Is the CCSD density matrix that of any state? Selenoformaldehyde (H₂CSe) with C–H at 1.3 Å, (12e, 10o)

The model geometry is planar C2v, with these bond lengths in Å: C–Se 1.74; each C–H 1.10. Angle: H1–C–H2 116°. From there C–H1 and C–H2 are set to 1.3 Å, the pieces moving rigidly. H is the Coulomb Hamiltonian of 12 electrons in the 10 natural orbitals of a ¹A₁ CASSCF/cc-pVDZ solution, with 15 inner orbitals (8 a₁, 1 a₂, 3 b₁, 3 b₂) kept full. This finite model is defined by its integrals in double precision, and its lower bounds say nothing about the continuum.

Orbitals (C2v labels; main atomic weights):
1 (a₁): Se 4s
2 (b₂): Se 4p
3 (a₁): σ(C–Se); C 2s 52%, Se 4p 32%
4 (a₁): σ(C–Se, C–H); C 2p 47%, H 1s 29%
5 (b₂): σ(C–H); C 2p 51%, H 1s 49%
6 (b₁): π(C–Se); Se 4p 57%, C 2p 42%
7 (b₁): π*(C–Se); C 2p 57%, Se 4p 42%
8 (a₁): σ*(C–Se, C–H); H 1s 51%, C 2s 35%
9 (b₂): σ*(C–H); H 1s 50%, C 2p 45%
10 (a₁): σ*(C–Se); Se 4p 38%, C 2p 37%

The determinant Φ with occupations |2222220000⟩ lies at −2438.7544 hartree. E is H's lowest singlet eigenvalue, in millihartree (mEh) from there, and −E will be called the correlation energy. Which positivity conditions do the CCSD moments break, and does that take the CCSD energy below E?

Energy bounds are rounded outwards (lower ones down, upper ones up), and the Hartree–Fock, MP2, CCSD and CCSD(T) energies towards E. The bounds' gaps, and the percentages that follow, come from the printed numbers.

⟨H⟩ is linear in the one- and two-electron density matrices (the moments), so its minimum under conditions that every state obeys is a lower bound, here certified in interval arithmetic. The minimizing moments are called the optimum. With annihilators a, occupations n = a†a and their total N, ⟨B†B⟩ ≥ 0 for any linear combination B of monomials aa (D), a†a† (Q) or a†a (G). For aaa (T1) or a†aa (T2), the three-electron terms cancel in ⟨B†B + BB†⟩ ≥ 0. The moments are spin-invariant, and obey the sum rules ⟨X(N − 12)⟩ = ⟨XS_z⟩ = 0 for X = 1 or a†a.

Full CI (3,644 ¹A₁ functions) gives a state Ψ with the leading weights |2222220000⟩ 0.898, |2222202000⟩ 0.035, |2221120110⟩ 0.0078, |2221211001⟩ 0.0076, |2222020020⟩ 0.0062, |2212211100⟩ 0.0052. Ψ proves E ≤ −128.094 and is numerically exact, so a lower bound's gap to that is its own slack. MP2, CCSD (iterated from the CISD amplitudes) and CCSD(T) are floating-point values for the same H, on the restricted Hartree–Fock solution that Φ relaxes to. Its HOMO–LUMO gap is 0.43 hartree. In mEh from Φ, it lies at −1.291, MP2 at −104.921, CCSD at −125.615 and CCSD(T) at −127.345.

The CCSD moments are symmetrized matrix elements between its left (Λ) and right states. They obey the sum rules and give its energy, but since the two states differ, squares need not be positive. Like the optima, they are uncertified. In this selection, n with no arrow counts both spins, and S is an orbital's spin.
rounded mean of | Ψ | CCSD | DQG+T1+T2 | DQG
n₁ | 1.997 | 1.998 | 1.997 | 1.995
n₂ | 1.996 | 1.997 | 1.996 | 1.986
n₃ | 1.971 | 1.972 | 1.970 | 1.957
n₄ | 1.962 | 1.964 | 1.961 | 1.956
n₅ | 1.958 | 1.959 | 1.957 | 1.952
n₆ | 1.902 | 1.908 | 1.901 | 1.888
n₇ | 0.102 | 0.095 | 0.103 | 0.128
n₈ | 0.043 | 0.041 | 0.044 | 0.050
n₉ | 0.037 | 0.036 | 0.038 | 0.045
n₁₀ | 0.032 | 0.030 | 0.033 | 0.041
a†₇↑a†₇↓a₆↓a₆↑ | −0.186 | −0.182 | −0.186 | −0.192
a†₉↑a†₉↓a₅↓a₅↑ | −0.081 | −0.081 | −0.082 | −0.092
a†₈↑a†₈↓a₅↓a₅↑ | −0.066 | −0.065 | −0.067 | −0.087
S₆·S₇ | −0.010 | −0.010 | −0.010 | −0.010
S₈·S₉ | −0.009 | −0.009 | −0.009 | −0.009

An eigenvalue is the least value of a condition's mean square over B with coefficients of norm 1. For the CCSD moments:
condition | eigenvalue | its operator B
D | −0.00016 | 0.70 a₁₀↓a₇↑ − 0.70 a₁₀↑a₇↓ + 0.11 a₈↓a₇↑ − 0.11 a₈↑a₇↓ + …
Q | −0.00024 | 0.90 a†₆↑a†₆↓ − 0.29 a†₃↑a†₃↓ − 0.25 a†₄↑a†₄↓ + 0.16 a†₇↑a†₇↓ − 0.14 a†₅↑a†₅↓ + …
G | −0.00025 | 0.70 a†₆↑a₇↓ + 0.48 a†₅↑a₉↓ − 0.32 a†₃↑a₈↓ + 0.29 a†₄↑a₁₀↓ + 0.28 a†₄↑a₈↓ + …
T1 | −0.00015 | 0.67 a₁₀↓a₇↑a₁↑ − 0.63 a₁₀↑a₇↓a₁↑ − 0.26 a₈↓a₇↑a₁↑ + 0.23 a₈↑a₇↓a₁↑ − 0.10 a₇↓a₇↑a₆↑ + …
T2 | −0.00056 | 0.50 n₇↑a₆↑ + 0.39 n₇↓a₆↑ − 0.30 n₆↓a₆↑ − 0.27 a†₆↓a₇↓a₇↑ − 0.21 a†₁₀↑a₇↑a₄↑ + …

CCSD violates D, for example on orbitals 2 [Se 4p], 5 [σ(C–H)], 6 [π(C–Se)], 7 [π*(C–Se)] and 9 [σ*(C–H)]. Take B₁ = a₆↑a₂↑, B₂ = a₆↑a₅↑ and B₃ = a₉↑a₇↑.
rounded mean of | Ψ | CCSD
B₁†B₁ = n₂↑n₆↑ | 0.949705 | 0.952862
B₂†B₂ = n₅↑n₆↑ | 0.931177 | 0.933670
B₃†B₃ = n₇↑n₉↑ | 0.001421 | 0.000225
B₁†B₂ = n₆↑a†₂↑a₅↑ | 0.000219 | 0.000080
B₁†B₃ = a†₂↑a†₆↑a₉↑a₇↑ | −0.016017 | −0.013801
B₂†B₃ = a†₅↑a†₆↑a₉↑a₇↑ | −0.007978 | −0.007250
For B = 2B₁ + B₂ + 112B₃, the last column gives ⟨B†B⟩ = 4×0.952862 + 0.933670 + 12544×0.000225 + 4×0.000080 − 448×0.013801 − 224×0.007250 = −0.239010, against 13.593209 in Ψ.

CCSD violates Q, for example on orbitals 3 [σ(C–Se)], 6 [π(C–Se)] and 7 [π*(C–Se)]. Take B₁ = a†₇↑a†₇↓, B₂ = a†₆↑a†₆↓ and B₃ = a†₃↑a†₃↓.
rounded mean of | Ψ | CCSD
B₁†B₁ = (1−n₇↑)(1−n₇↓) = 1 − n₇↑ − n₇↓ + n₇↑n₇↓ | 0.93829 | 0.94202
B₂†B₂ = (1−n₆↑)(1−n₆↓) = 1 − n₆↑ − n₆↓ + n₆↑n₆↓ | 0.03797 | 0.03546
B₃†B₃ = (1−n₃↑)(1−n₃↓) = 1 − n₃↑ − n₃↓ + n₃↑n₃↓ | 0.00454 | 0.00411
B₁†B₂ = a₇↓a₇↑a†₆↑a†₆↓ = a†₆↑a†₆↓a₇↓a₇↑ | −0.18595 | −0.18232
B₁†B₃ = a₇↓a₇↑a†₃↑a†₃↓ = a†₃↑a†₃↓a₇↓a₇↑ | −0.03706 | −0.03560
B₂†B₃ = a₆↓a₆↑a†₃↑a†₃↓ = a†₃↑a†₃↓a₆↓a₆↑ | 0.00815 | 0.00791
For B = 2B₁ + 11B₂ − 4B₃, the last column gives ⟨B†B⟩ = 4×0.94202 + 121×0.03546 + 16×0.00411 − 44×0.18232 + 16×0.03560 − 88×0.00791 = −0.02406, against 0.11413 in Ψ.

CCSD violates G, for example on orbitals 5 [σ(C–H)], 6 [π(C–Se)], 7 [π*(C–Se)] and 9 [σ*(C–H)]. Take B₁ = a†₉↑a₆↓ and B₂ = a†₅↑a₇↓.
rounded mean of | Ψ | CCSD
B₁†B₁ = n₆↓(1−n₉↑) = n₆↓ − n₆↓n₉↑ | 0.93472 | 0.93734
B₂†B₂ = (1−n₅↑)n₇↓ = n₇↓ − n₅↑n₇↓ | 0.00189 | 0.00071
B₁†B₂ = a†₆↓a₉↑a†₅↑a₇↓ = a†₅↑a†₆↓a₉↑a₇↓ | −0.02729 | −0.02680
In the last column the cross term's size exceeds the Cauchy–Schwarz limit √(0.93734×0.00071) = 0.02580. For B = B₁ + 30B₂, ⟨B†B⟩ = 0.93734 + 900×0.00071 − 60×0.02680 = −0.03166, against 0.99832 in Ψ.

CCSD violates T1, for example on orbitals 1 [Se 4s], 3 [σ(C–Se)], 4 [σ(C–Se, C–H)], 6 [π(C–Se)], 7 [π*(C–Se)], 8 [σ*(C–Se, C–H)] and 10 [σ*(C–Se)]. Take B₁ = a₆↑a₃↑a₁↑, B₂ = a₆↑a₄↑a₁↑, B₃ = a₁₀↑a₇↑a₁↑ and B₄ = a₈↑a₇↑a₁↑ (braces are anticommutators).
rounded mean of | Ψ | CCSD
{B₁†, B₁} = n₁↑n₃↑n₆↑ + (1−n₁↑)(1−n₃↑)(1−n₆↑) = 1 − n₁↑ − n₃↑ − n₆↑ + n₁↑n₃↑ + n₁↑n₆↑ + n₃↑n₆↑ | 0.936755 | 0.939718
{B₂†, B₂} = n₁↑n₄↑n₆↑ + (1−n₁↑)(1−n₄↑)(1−n₆↑) | 0.933422 | 0.936154
{B₃†, B₃} = n₁↑n₇↑n₁₀↑ + (1−n₁↑)(1−n₇↑)(1−n₁₀↑) | 0.002880 | 0.001648
{B₄†, B₄} = n₁↑n₇↑n₈↑ + (1−n₁↑)(1−n₇↑)(1−n₈↑) | 0.001768 | 0.000578
{B₁†, B₂} = [n₁↑n₆↑ − (1−n₁↑)(1−n₆↑)]a†₃↑a₄↑ = −(1 − n₁↑ − n₆↑)a†₃↑a₄↑ | 0.000987 | 0.001133
{B₁†, B₃} = [n₁↑ + (1−n₁↑)]a†₃↑a†₆↑a₁₀↑a₇↑ = a†₃↑a†₆↑a₁₀↑a₇↑ | −0.021808 | −0.020884
{B₁†, B₄} = [n₁↑ + (1−n₁↑)]a†₃↑a†₆↑a₈↑a₇↑ = a†₃↑a†₆↑a₈↑a₇↑ | 0.013051 | 0.011876
{B₂†, B₃} = [n₁↑ + (1−n₁↑)]a†₄↑a†₆↑a₁₀↑a₇↑ = a†₄↑a†₆↑a₁₀↑a₇↑ | −0.034827 | −0.032907
{B₂†, B₄} = [n₁↑ + (1−n₁↑)]a†₄↑a†₆↑a₈↑a₇↑ = a†₄↑a†₆↑a₈↑a₇↑ | 0.008433 | 0.008460
{B₃†, B₄} = [n₁↑n₇↑ − (1−n₁↑)(1−n₇↑)]a†₁₀↑a₈↑ = −(1 − n₁↑ − n₇↑)a†₁₀↑a₈↑ | −0.000474 | −0.000399
For B = 2B₁ + 3B₂ + 70B₃ − 29B₄, the last column gives ⟨B†B + BB†⟩ = 4×0.939718 + 9×0.936154 + 4900×0.001648 + 841×0.000578 + 12×0.001133 − 280×0.020884 − 116×0.011876 − 420×0.032907 − 174×0.008460 + 4060×0.000399 = −0.139024, against 5.968152 in Ψ.

The lower bounds L are:
conditions | L | gap over −E | seconds
DQ | −909.246 | 610% | 0.3
DQG | −151.784 | 18% | 0.4
DQG+T1 | −137.369 | 7.2% | 1.0
DQG+T1+T2 | −128.954 | 0.67% | 9.3
Each comes with an identity ⟨H⟩ − L = a sum of squares, which holds for any moments that obey the sum rules. Split by condition, the certificates found give, in mEh:
certificate | moments | D | Q | G | T1 | T2 | rounding | ⟨H⟩ − L
DQ | Ψ | 184.610 | 596.540 | – | – | – | 0.002 | 781.152
DQ | CCSD | 186.727 | 596.904 | – | – | – | 0.000 | 783.631
DQG | Ψ | 1.593 | 5.875 | 16.220 | – | – | 0.002 | 23.690
DQG | CCSD | 1.500 | 5.964 | 18.705 | – | – | 0.000 | 26.169
DQG+T1 | Ψ | 0.093 | 0.955 | 3.375 | 4.850 | – | 0.002 | 9.275
DQG+T1 | CCSD | 0.090 | 0.990 | 5.938 | 4.737 | – | −0.001 | 11.754
DQG+T1+T2 | Ψ | 0.017 | 0.036 | 0.163 | 0.000 | 0.644 | 0.000 | 0.860
DQG+T1+T2 | CCSD | 0.018 | 0.069 | 0.959 | 0.000 | 2.294 | −0.001 | 3.339

CCSD is at least 2.479 mEh above E (about 1.9% of −E), although no state has its moments. CCSD(T) is at least 0.749 mEh above E (about 0.58% of −E). MP2 is at least 23.173 mEh above E (about 18% of −E).